He₂³⁺ at a bond length of 6, lowest πg state: from a local energy fitted at a few configurations to a proof

An electron moves around two fixed nuclei on the z axis: A, of charge 2, at z = −3, and B, of charge 2, at z = 3. Its distances are a from A and b from B. E is the lowest level with angular momentum 1 about the z axis that is odd in z. In atomic units, without the constant Coulomb energy between A and B,
  H = −∇²/2 + V, with V = −2/a − 2/b.
A large variational calculation gives E ≈ −0.803101 (computed), and the continuum for this symmetry starts at 0. The task is to prove a lower bound without a basis set.

Use the prolate spheroidal coordinates λ = (a + b)/6 and μ = (a − b)/6, and let p = λ² − μ², so that λ ≥ 1, −1 ≤ μ ≤ 1 and V = −4λ/(3p). The lowest state is unique and has no nodes beyond those that its symmetry forces, so it is χ times a function of λ and μ that is even in μ, where χ = (x + iy)z. As ∇²χ = 0, ∇²(χf) = χΔf, where Δf = ∇²f + 2∇χ·∇f/χ. Then
  |∇λ|² = (λ² − 1)/(9p), |∇μ|² = (1 − μ²)/(9p), ∇λ·∇μ = 0, Δλ = 2λ/(3p) − 2/(9λp), Δμ = 2/(9μp) − 2μ/(3p).

The local energy of φ = χ exp(−S) is
  W = Hφ/φ = V + ΔS/2 − |∇S|²/2.
For any state ψ of this form, integration by parts gives ⟨ψ|H − W|ψ⟩ = ∫|∇ψ − ψ∇φ/φ|²/2 ≥ 0, so E ≥ inf W (Barta's inequality). Here S must be finite inside the region. It may have cusps, but no kink across a surface, which would add a delta function to W. It is easy to choose the coefficients that maximize the lowest W on a sample of configurations, but that proves nothing, since the optimum tends to push W down wherever it is not sampled. So minimize W numerically to find a counterexample, a simple configuration where W is lower, add it to the sample, and optimize again. The coefficients are rounded one at a time, optimizing the rest again. Rounding can lower W a little. The final bound is a round number just below inf W, and its gap to E comes from the printed numbers. Where W can diverge, the constraint is that its leading coefficient is not negative. Limits are for ε → 0⁺.

Take S = αλ + βμ²/λ + γλμ² + δ ln(1 + λ²), for which
  W = β(1 − μ²)/(9λp) + (2β − α)/(9λp) + βμ²(λ² − 1)/(9λ³p) + βμ²/(9λ³p) + (3α + 2γ − 12)λ/(9p) + γλ(1 − μ²)/(9p) − (9β + γ)μ²/(9λp) − γλμ²/(3p) + δ(λ² − 1)/(9p(1 + λ²)) − 2δ/(9p(1 + λ²)) + 2δλ²/(3p(1 + λ²)) − 2δλ²(λ² − 1)/(9p(1 + λ²)²) − (α − βμ²/λ² + γμ² + 2δλ/(1 + λ²))²(λ² − 1)/(18p) − (1 − μ²)(2βμ/λ + 2γλμ)²/(18p).
The last three terms of S were picked by scanning about 17 simple ones, with constants sized from the variational wave function. That scan already optimized S over all configurations, and proved E ≥ −0.8185 with
  S = 3.46λ − 0.65μ²/λ − 0.4λμ² + 0.6 ln(1 + λ²).
Here the coefficients are found again from a sample, and the known optimum's gap to E sets how finely to round, and when to stop.

Begin with a sample of typical configurations, drawn at random from the variational wave function and moved to the nearest points of a coarse grid:
  λ = 2, μ = 1 (on the axis, 3.0 from B): W ≈ −0.889 + 0.204α − 0.111β − 0.0926γ + 0.15δ − (0.236α − 0.0589β + 0.236γ + 0.189δ)²
  λ = 1.5, μ = 1 (on the axis, 1.5 from B): W ≈ −1.6 + 0.34074α − 0.35556β − 0.19259γ + 0.30138δ − (0.2357α − 0.10476β + 0.2357γ + 0.21757δ)²
  λ = 2, μ = 0.5 (4.5 from B): W ≈ −0.71111 + 0.16296α + 0.011111β + 0.11481γ + 0.1197δ − (0.21082α − 0.013176β + 0.052705γ + 0.16865δ)² − (0.052705β + 0.21082γ)²
  λ = 1.1, μ = 0.5 (1.8 from B): W ≈ −1.5278 + 0.27673α + 0.078914β + 0.22832γ + 0.27443δ − (0.11024α − 0.022777β + 0.02756γ + 0.10974δ)² − (0.18939β + 0.22917γ)²
  λ = 1.5, μ = 0.5 (3.0 from B): W ≈ −1 + 0.21296α + 0.027778β + 0.15741γ + 0.18836δ − (0.18634α − 0.020704β + 0.046585γ + 0.17201δ)² − (0.096225β + 0.21651γ)²

Round 1. The best coefficients for the sample are about δ = 0.86, γ = −0.95, β = 0.794 and α = 3.02, and the lowest W in it is then −0.7616. That is above the computed E, so W must be lower somewhere else.
A counterexample is λ = 1, μ = 1 − ε (at B), where
  εW → α/9 − β/3 − γ/9 + δ/9 − 2/3.
With these coefficients that is −0.39, so W → −∞. Add it to the sample.

Round 2. The best coefficients for the sample are about δ = 0.7, γ = −0.4, β = −0.54 and α = 3.287, and the lowest W in it is then −0.7916. That is above the computed E, so W must be lower somewhere else.
A counterexample is λ = 1, μ = 0.95 (between A and B, 0.15 from B), where
  W ≈ −13.675 + 2.2792α − 5.8376β − 1.7236γ + 2.2792δ − (0.44783β + 0.44783γ)².
With these coefficients that is −0.923. Add it to the sample.

Round 3. The best coefficients for the sample are about δ = 0.7, γ = −0.39, β = −0.568 and α = 3.29, and the lowest W in it is then −0.7930. That is above the computed E, so W must be lower somewhere else.
A counterexample is λ = 1, μ = 0.8 (between A and B, 0.60 from B), where
  W = −32β²/225 − 64βγ/225 − 32γ²/225 + 50α/81 − 23β/27 − 5γ/81 + 50δ/81 − 100/27.
With these coefficients that is −0.8633. Add it to the sample.

Round 4. The best coefficients for the sample are about δ = 0.72, γ = −0.362, β = −0.656 and α = 3.29, and the lowest W in it is then −0.7973. That is above the computed E, so W must be lower somewhere else.
A counterexample is λ = 1, μ = 0.7 (between A and B, 0.90 from B), where
  W ≈ −2.6144 + 0.43573α − 0.30719β + 0.11983γ + 0.43573δ − (0.32998β + 0.32998γ)².
With these coefficients that is −0.8218. Add it to the sample.

Round 5. The best coefficients for the sample are about δ = 0.73, γ = −0.338, β = −0.733 and α = 3.294, and the lowest W in it is then −0.8012. That is above the computed E, so W must be lower somewhere else.
A counterexample is λ = 1, μ = 0.5 (between A and B, 1.5 from B), where
  W = −β²/18 − βγ/9 − γ²/18 + 8α/27 + β/9 + 7γ/27 + 8δ/27 − 16/9.
With these coefficients that is −0.8183. Add it to the sample.

Round 6. The best coefficients for the sample are about δ = 0.91, γ = −0.363, β = −0.66 and α = 3.15, and the lowest W in it is then −0.8017. That is above the computed E, so W must be lower somewhere else.
A counterexample is λ = 1.4, μ = 0.8 (1.8 from B), where
  W ≈ −1.41414 + 0.29341α − 0.165945β + 0.0133718γ + 0.268696δ − (0.201008α − 0.0656351β + 0.128645γ + 0.190142δ)² − (0.140676β + 0.275725γ)².
With these coefficients that is −0.8225. Add it to the sample.

Round 7. The best coefficients for the sample are about δ = 0.015, γ = −0.35, β = −0.67 and α = 3.997, and the lowest W in it is then −0.8156.
A counterexample is λ = 1/ε + 1, μ = 0 (far away, in the midplane), where
  W → −α²/18.
With these coefficients that is −0.8876. Add it to the sample.

Round 8. The best coefficients for the sample are about δ = 0.2, γ = −0.37, β = −0.67 and α = 3.83, and the lowest W in it is then −0.8158.
A counterexample is λ = 4, μ = 0 (in the midplane), where
  W = −5α²/96 − 5αδ/102 − 10δ²/867 + 47α/576 + β/192 + γ/12 + 1373δ/41616 − 1/3.
With these coefficients that is −0.8506. Add it to the sample.

Round 9. The best coefficients for the sample are about δ = 0.49, γ = −0.408, β = −0.65 and α = 3.571, and the lowest W in it is then −0.8160.
A counterexample is λ = 3, μ = 0 (in the midplane), where
  W = −4α²/81 − 8αδ/135 − 4δ²/225 + 26α/243 + β/81 + γ/9 + 38δ/675 − 4/9.
With these coefficients that is −0.8258. Add it to the sample.

Round 10. The best coefficients for the sample are about δ = 0.66, γ = −0.43, β = −0.64 and α = 3.42, and the lowest W in it is then −0.8162.
A counterexample is λ = 2.4, μ = 0 (in the midplane), where
  W ≈ −0.5556 + 0.1309α + 0.02411β + 0.1389γ + 0.08335δ − (0.2143α + 0.1521δ)².
With these coefficients that is −0.8224. Add it to the sample.

Round 11. The best coefficients for the sample are about δ = 0.94, γ = −0.46, β = −0.63 and α = 3.165, and the lowest W in it is then −0.8167.
A counterexample is λ = 1, μ = 0.6 (between A and B, 1.2 from B), where
  W = −2β²/25 − 4βγ/25 − 2γ²/25 + 25α/72 − β/24 + 5γ/24 + 25δ/72 − 25/12.
With these coefficients that is −0.8226. Add it to the sample.

Round 12. The best coefficients for the sample are about δ = 1, γ = −0.469, β = −0.59 and α = 3.12, and the lowest W in it is then −0.8168.
A counterexample is λ = 2, μ = 0 (in the midplane), where
  W = −α²/24 − αδ/15 − 2δ²/75 + 11α/72 + β/24 + γ/6 + 101δ/900 − 2/3.
With these coefficients that is −0.8208. Add it to the sample.

Round 13. The best coefficients for the sample are about δ = 0.84, γ = −0.44, β = −0.61 and α = 3.252, and the lowest W in it is then −0.8170.
A counterexample is λ = 1.32, μ = 0.75 (1.7 from B), where
  W ≈ −1.4917 + 0.30157α − 0.14714β + 0.053099γ + 0.28341δ − (0.18696α − 0.060358β + 0.10517γ + 0.17998δ)² − (0.1631β + 0.28418γ)².
With these coefficients that is −0.8190. Add it to the sample.

Round 14. The best coefficients for the sample are about δ = 0.55, γ = −0.395, β = −0.63 and α = 3.502, and the lowest W in it is then −0.8172.
No configuration is much lower now. With S = 3.502λ − 0.63μ²/λ − 0.395λμ² + 0.55 ln(1 + λ²), the inequality W ≥ −0.819, with its denominators cleared, was verified rigorously for all configurations by Bernstein subdivision. That proves E ≥ −0.819, which leaves a gap of 0.016 to the computed E. This bound is worse than the −0.8185 that the scan had already proved. Without rounding, the lowest W in the sample could reach −0.8170 (computed). So no coefficients can give more than about that, and the rest of the gap needs more terms.